Two qubits with Heisenberg exchange, and one mode with anisotropic coupling

With Pauli matrices X, Y, Z and an untruncated oscillator a, in units of a's quantum,
H = Z₁ + Z₂ − 0.25(X₁X₂ + Y₁Y₂ + Z₁Z₂) + a†a + [(X₁ + X₂ − 0.5i(Y₁ + Y₂))a† + h.c.].
Bound the ground energy E from below, by sums of squares and by constraints on the ground state's moments.

Bounds are rounded outwards (lower ones down, upper ones up). Gaps and percentages come from the printed numbers, unless stated otherwise.

H is real and commutes with Z₁Z₂(−1)^(a†a) and the relabelling (2 → 1, 1 → 2). A Ritz state with up to 20 quanta gives E ≤ −4.51959, which is S ≈ 2.27 below the uncoupled level at −2.250. Dropping the square A†A with A = X₁ + X₂ − 0.5i(Y₁ + Y₂) + a leaves −2.5 − 2.25X₁X₂ − 0.75Y₁Y₂ − 0.25Z₁Z₂, so E ≥ −5.2500, a gap of 0.32 S.

Any other squares A†A may be dropped too, if what remains acts on the qubits alone. Letting A combine a, a† and qubit operators of the same symmetry gives −4.6646, closing 80% of that gap. Further terms in A, the best pair first, with the runners-up in brackets:
Z₁Z₂a and Z₁Z₂a†: −4.5326, 98% closed (in their place, the pair with Y₁Y₂a would reach about −4.5394 and that with X₁X₂a −4.6482).

Rounded, such a certificate is H = R + Σ Qᵢⱼvᵢ†vⱼ, with Q positive semidefinite and given by its lower triangle:
v = (X₁ + X₂, i(Y₁ + Y₂), X₁Z₂ + Z₁X₂, i(Y₁Z₂ + Z₁Y₂), a, a†, Z₁Z₂a, Z₁Z₂a†),
Q = [0.516; −0.192, 0.288; 0.058, −0.25, 0.288; −0.023, 0.058, −0.192, 0.516; 0.497, −0.193, 0.057, −0.003, 0.483; 0.003, 0.057, −0.057, −0.003, 0, 0.017; −0.003, 0.057, −0.193, 0.497, 0.016, 0, 0.483; −0.003, −0.057, 0.057, 0.003, 0, −0.016, 0, 0.017].
Expanding reproduces H's terms with oscillators, here up to adjoints and relabelling:
X₁a: 0.497 + 0.003 + 0.497 + 0.003 = 1
iY₁a: 0.193 + 0.057 + 0.193 + 0.057 = 0.5
a†a: 0.483 + 0.017 + 0.483 + 0.017 = 1
X₁Z₂a: 0.057 − 0.057 + 0.057 − 0.057 = 0
iY₁Z₂a: 0.003 − 0.003 + 0.003 − 0.003 = 0
Z₁Z₂a†a: 2·0.016 − 2·0.016 = 0
What remains is R = −3.25 − 1.314X₁X₂ − 1.31(Y₁Y₂ + Z₁Z₂), whose lowest eigenvalue gives E ≥ −4.564. This short version closes 94% of the first gap.

Allowing every A that is linear in the oscillator is the same as minimizing ⟨H⟩ over moments of degree 2 with all ⟨A†A⟩ ≥ 0, and gives −4.5326. An eigenstate also has ⟨[H, O]⟩ = 0, which that optimum violates. Of the most violated cases, these four gain most, with shares from unrounded bounds:
[H, X₁a] = −1 − 0.5Z₁ − X₁X₂ + 0.5iX₁Y₂ − X₁a + 2iY₁a − 0.5i(Y₁Z₂a − Z₁Y₂a) + Z₁a² − Z₁a†a has the mean 0.088. Imposed alone, it closes 27% of what is left.
[H, X₁Z₂a] = −Z₂ + 0.5(X₁X₂ − Z₁Z₂) − iX₁Y₂ − 0.5i(Y₁a − Y₂a) − X₁Z₂a + 2iY₁Z₂a − X₁X₂a² + X₁X₂a†a + Z₁Z₂a² − Z₁Z₂a†a − 2i(X₁Y₂a² + X₁Y₂a†a) has the mean −0.029. Imposed alone, it closes 1.6% of what is left.
[H, iY₁Z₂a] = −0.5Z₂ + 0.5iY₁X₂ + Y₁Y₂ − Z₁Z₂ − 0.5(X₁a − X₂a) + 2X₁Z₂a − iY₁Z₂a − i(Y₁X₂a² − Y₁X₂a†a) + 2(Y₁Y₂a² + Y₁Y₂a†a − Z₁Z₂a² − Z₁Z₂a†a) has the mean 0.088. Imposed alone, it closes under 1% of what is left.
[H, iY₁a] = −0.5 − Z₁ − iY₁X₂ − 0.5Y₁Y₂ + 2X₁a − iY₁a − 0.5(X₁Z₂a − Z₁X₂a) − 2(Z₁a² + Z₁a†a) has the mean −0.029. Imposed alone, it closes under 1% of what is left.
A ground state has ⟨O†[H, O]⟩ ≥ 0 as well, since O cannot lower its energy. One case limits the fourth moment:
O = a²: ⟨2(X₁a†²a + X₂a†²a) − i(Y₁a†²a + Y₂a†²a) + 2a†²a²⟩ ≤ 0.

In the table O runs over the products whose commutator fits the degree, and ⟨Oᵢ†[H, Oⱼ]⟩ is a positive matrix.
constraints | moments | lower bound | gap/S | time
degree 2: squares | 19 | −4.5326 | 0.0057 | 10 ms
and [H, O] | 19 | −4.5246 | 0.0022 | 10 ms
and O†[H, O] | 19 | −4.5246 | 0.0022 | 30 ms
degree 4: squares alone | 44 | −4.5326 | 0.0057 | 30 ms
and O†[H, O] for O = a² | 44 | −4.52037 | 3.4e-4 | 20 ms
and [H, O] | 44 | −4.52021 | 2.7e-4 | 30 ms
and O†[H, O] | 44 | −4.51999* | 1.8e-4 | 70 ms
*Proved, but the solver was too inaccurate to tell whether these constraints give more.
Squares of degree 4 alone gain nothing, as their quartic terms cannot cancel. The solver's residuals are bounded with the ground state's ‖aᵏψ‖ ≤ 3ᵏ, which follows from taking those powers for O. Maximizing ⟨H⟩ under the last row's constraints gives E ≤ −4.5185 with no trial state.

With ⟨H⟩ held below the Ritz bound, the sixth row encloses these moments of the equal mixture of ground states:
moment | first row's optimum (uncertified) | proved
⟨Z₁⟩ | −0.234 | [−0.233, −0.229]
⟨X₁X₂⟩ | 0.934 | [0.938, 0.940]
⟨Y₁Y₂⟩ | 0.046 | [0.010, 0.014]
⟨Z₁Z₂⟩ | 0.020 | [0.047, 0.051]
⟨X₁a⟩ | −1.866 | [−1.874, −1.866]
⟨iY₁a⟩ | −0.051 | [−0.046, −0.039]
⟨a²⟩ | 3.680 | [3.69, 3.71]
⟨a†a⟩ | 3.751 | [3.74, 3.78]